Bounds on the lowest ²Σ⁺ and ⁴Π levels of BLi⁵⁺ at R = 1 bohr

Three electrons move in the continuum around fixed nuclei: B and Li are a distance R apart, where R = 1. In atomic units Ĥ = h₁ + h₂ + h₃ + 1/r₁₂ + 1/r₁₃ + 1/r₂₃, with h = −∇²/2 − 5/r_B − 3/r_Li. Energies omit the nuclear repulsion, 15/1 = 15. The point group is C∞v, of whose rotations about the z axis only multiples of 45° are used to sort the states. In each of the sectors ²Σ⁺ (totally symmetric) and ⁴Π (transforming like x), the levels are E₀ ≤ E₁ ≤ …, with each multiplet counted once. Enclose E₀.

Bounds are rounded outwards (lower ones and ρ down, upper ones up). Percentage gaps come from the printed numbers.

The simplest bound unites the centres. With the hydrogen-like g_A = −∇²/2 − 8/r_A, h = (5/8)g_B + (3/8)g_Li, so dropping the repulsion and filling each g's shells gives at least −72 for doublets (1s² 2s) and −48 for quartets (1s 2s 2p). The states of h below −1.65 are counted by the eigenvalues above 1 of its Birman–Schwinger kernel. Expanding that in 1300 Sturmians, with a bound on the rest, shows that eigenvalue number 30 is at most 0.97, so there are only 29: 9×σ + 6×π + 3×δ + φ. Gaussian orbitals |i⟩ approximate those, and 2×σ + 2×π more allow for correlation. Bounds on their residuals prove h ≥ Σ eᵢ|i⟩⟨i| − 1.65(1 − P), where P projects on all 35. These are the main ones used below, with their radius about the centre of charge, their mean inverse distance from each kind of centre (which shows where they sit) and their e:

orbital | √⟨r²⟩ | ⟨1/r_B⟩ | ⟨1/r_Li⟩ | e
1σ | 0.495 | 4.95 | 1.04 | −15.552
2σ | 0.744 | 1.25 | 3.10 | −9.351
1π | 0.956 | 1.34 | 1.00 | −5.789
3σ | 1.28 | 1.35 | 0.69 | −5.026
4σ | 1.1 | 1.31 | 1.41 | −4.529
5σ | 1.7 | 0.71 | 1.00 | −3.698
2π | 1.4 | 0.88 | 0.94 | −3.660
1δ | 1.6 | 0.74 | 0.68 | −3.140
3π | 2.1 | 0.68 | 0.57 | −2.865
4π | 2.3 | 0.53 | 0.54 | −2.072
1φ | 2.5 | 0.46 | 0.45 | −1.903

Without repulsion a configuration has its bare energy, the sum of its e. Bazley's projection restores part of the repulsion: by Cauchy–Schwarz, 1/r₁₂ is at least the operator that is (Q r₁₂ Q)⁻¹ on a set Q of orbital pairs and 0 elsewhere. One use of it is to split Ĥ into pairs, as half the sum of hᵢ + hⱼ + 2/rᵢⱼ. Each term is then above −22.858 (³Σ⁺) as a triplet and −26.040 (¹Σ⁺) as a singlet. That gives (3/4)(−22.858 − 26.040) ≥ −36.674 for doublets, which have on average 3/2 pairs of each kind, and (3/2)(−22.858) ≥ −34.287 for quartets, whose three pairs are all triplets. With the three projected repulsions kept together, a state with an electron outside P is only known to lie above the other two electrons' bound plus that electron's −1.65. That is a ceiling on the bounds, at −28.478 − 1.65 = −30.128 for doublets and −23.868 − 1.65 = −25.518 for quartets. With all pairs in Q, the sectors with the lowest bounds are:

sector | lowest configuration | bare | configurations | E₀ ≥
²Σ⁺ | (1σ)² 2σ | −15.552 − 15.552 − 9.351 = −40.455 | 1497 | −35.712
²Π | (1σ)² 1π | −15.552 − 15.552 − 5.789 = −36.893 | 2324 | −32.084
²Δ | (1σ)² 1δ | −15.552 − 15.552 − 3.140 = −34.244 | 1775 | −30.343
²Φ | (1σ)² 1φ | −15.552 − 15.552 − 1.903 = −33.007 | 1246 | ceiling
⁴Π | 1σ 2σ 1π | −15.552 − 9.351 − 5.789 = −30.692 | 1075 | −27.657
⁴Σ⁺ | 1σ 2σ 3σ | −15.552 − 9.351 − 5.026 = −29.929 | 614 | −27.255
⁴Δ | 1σ 2σ 1δ | −15.552 − 9.351 − 3.140 = −28.043 | 814 | −25.760
⁴Σ⁻ | 1σ (1π)² | −15.552 − 5.789 − 5.789 = −27.130 | 581 | ceiling
⁴Φ | 1σ 2σ 1φ | −15.552 − 9.351 − 1.903 = −26.806 | 557 | ceiling

The next bare energies in ²Σ⁺ are (1σ)² 3σ at −36.130, (1σ)² 4σ at −35.633 and (1σ)² 5σ at −34.802. The next bare energies in ⁴Π are 1σ 2σ 2π at −28.563, 1σ 2σ 3π at −27.768 and 1σ 2σ 4π at −26.975. With Q limited to pairs of the lowest orbitals (17 s in all), the ceiling and the first two levels' bounds are:

orbitals | ²Σ⁺ ceiling | E₀ ≥ | E₁ ≥ | ⁴Π ceiling | E₀ ≥ | E₁ ≥
2 | −30.465 | −36.188 | −33.842 | −25.591 | −29.731 | −27.602
4 | −30.458 | −36.180 | −33.835 | −25.591 | −27.887 | −27.602
5 | −30.413 | −36.126 | −33.293 | −25.583 | −27.871 | −27.594
7 | −30.389 | −36.040 | −31.958 | −25.552 | −27.836 | −27.563
13 | −30.384 | −36.032 | −31.948 | −25.551 | −27.768 | −26.129
18 | −30.367 | −36.004 | −31.900 | −25.544 | −27.759 | −26.107
29 | −30.362 | −35.993 | −31.892 | −25.542 | −27.740 | −26.091
31 | −30.181 | −35.775 | −31.663 | −25.522 | −27.716 | −26.069
35 | −30.128 | −35.712 | −31.595 | −25.518 | −27.657 | −26.040

For a normalized ψ of K symmetrized correlated Gaussians, λ = ⟨Ĥ⟩ is an upper bound and r = (Ĥ − λ)ψ is the residual. If λ < ρ ≤ E₁, then (Ĥ − E₀)(Ĥ − ρ) ≥ 0, which gives Temple's E₀ ≥ λ − ‖r‖²/(ρ − λ). Even with half its kinetic energy, h is certified to stay above −30. So with T the electrons' kinetic energy and any s > 0, Ĥ + c ≥ (T + s)/2 for c = 90 + s/2. Dividing the product by Ĥ + c discounts the residual's short wavelengths, and gives the weighted bound E₀ ≥ λ − μ(ρ + c)/(ρ − λ) for a certified μ ≥ 2⟨r|(T + s)⁻¹|r⟩. Both norms are rounded up far enough to cover the rounding of λ.

²Σ⁺ has ρ = −31.6, s = 20 and c = 100:

K | λ | ‖r‖² | μ | Temple's bound | weighted bound | seconds
4 | −34.925 | 233 | 0.637 | −105.1 | −48.029 | 0.3
8 | −35.187 | 171 | 0.223 | −82.9 | −39.440 | 0.6
16 | −35.279 | 112 | 0.0999 | −65.8 | −37.137 | 1.3
32 | −35.322 | 62.3 | 0.0293 | −52.1 | −35.861 | 3.5
64 | −35.335 | 32.3 | 0.00662 | −43.99 | −35.457 | 11
128 | −35.3377 | 15.1 | 0.00122 | −39.38 | −35.3601 | 39
256 | −35.33821 | 7.40 | 0.000219 | −37.32 | −35.34222 | 150

In the last row ρ − λ = 3.73821, so the weighted bound subtracts 0.000219·68.4/3.73821 ≤ 0.00401.

⁴Π has ρ = −26.04, s = 20 and c = 100 (its Gaussians also reach ⁴Φ, which Bazley's bound puts above −25.518):

K | λ | ‖r‖² | μ | Temple's bound | weighted bound | seconds
2 | −26.413 | 209 | 1.40 | −586.8 | −304.011 | 0.2
4 | −27.120 | 151 | 0.512 | −167.0 | −62.183 | 0.5
8 | −27.394 | 108 | 0.207 | −107.2 | −38.702 | 1.1
16 | −27.514 | 83.1 | 0.102 | −83.9 | −32.632 | 2.9
32 | −27.564 | 45.9 | 0.0313 | −57.7 | −29.083 | 7.4
64 | −27.576 | 25.8 | 0.00873 | −44.4 | −27.997 | 22
128 | −27.580 | 15.6 | 0.00237 | −37.8 | −27.694 | 73

In the last row ρ − λ = 1.540, so the weighted bound subtracts 0.00237·73.96/1.540 ≤ 0.114.

Here are the lower bounds together. In brackets is each one's gap to the best upper bound, relative to the ionization energy (the ion's ground energy, from a separate trial function, less this level's upper bound: −28.180 + 35.338 = 7.158 for ²Σ⁺) and the mean electron repulsion (2.959 for ⁴Π).

method | ²Σ⁺ | ⁴Π
united centres | −72 (512%) | −48 (690%)
bare | −40.455 (71%) | −30.692 (105%)
pairs | −36.674 (19%) | −34.287 (227%)
Bazley, 35 orbitals | −35.712 (5.2%) | −27.657 (2.6%)
Temple | −37.32 (28%) | −37.8 (345%)
weighted | −35.34222 (0.056%) | −27.694 (3.9%)
E₀ ∈ | [−35.34222, −35.33821] | [−27.657, −27.580]

⁴Π − ²Σ⁺ is in [7.68121, 7.76222], and the first row whose bound on ⁴Π proves that order is "bare". Adding 15 for the centres puts ²Σ⁺ above −20.343, at least 6.129 above separated ground-state B³⁺ + Li²⁺ (at most −(5 − 5/16)² − 9/2 ≤ −26.472, by a screened 1s² trial function). The lowest doublet is ²Σ⁺, as the same methods give ²Π ≥ −32.084, ²Δ ≥ −30.343 and at least −30.128 in every other sector. The lowest quartet is ⁴Π, as the same methods give ⁴Σ⁺ ≥ −27.255, ⁴Δ ≥ −25.760 and at least −25.518 in every other sector. The last trial functions have these means, which are not bounds (Σ runs over the electrons or their pairs, and equivalent centres are averaged):

state | kinetic energy | r₁₂ | Σ1/rᵢⱼ | Σ1/r_B | Σ1/r_Li
²Σ⁺ | 27.598 | 0.891 | 4.876 | 10.438 | 5.208
⁴Π | 20.965 | 1.18 | 2.959 | 7.270 | 5.052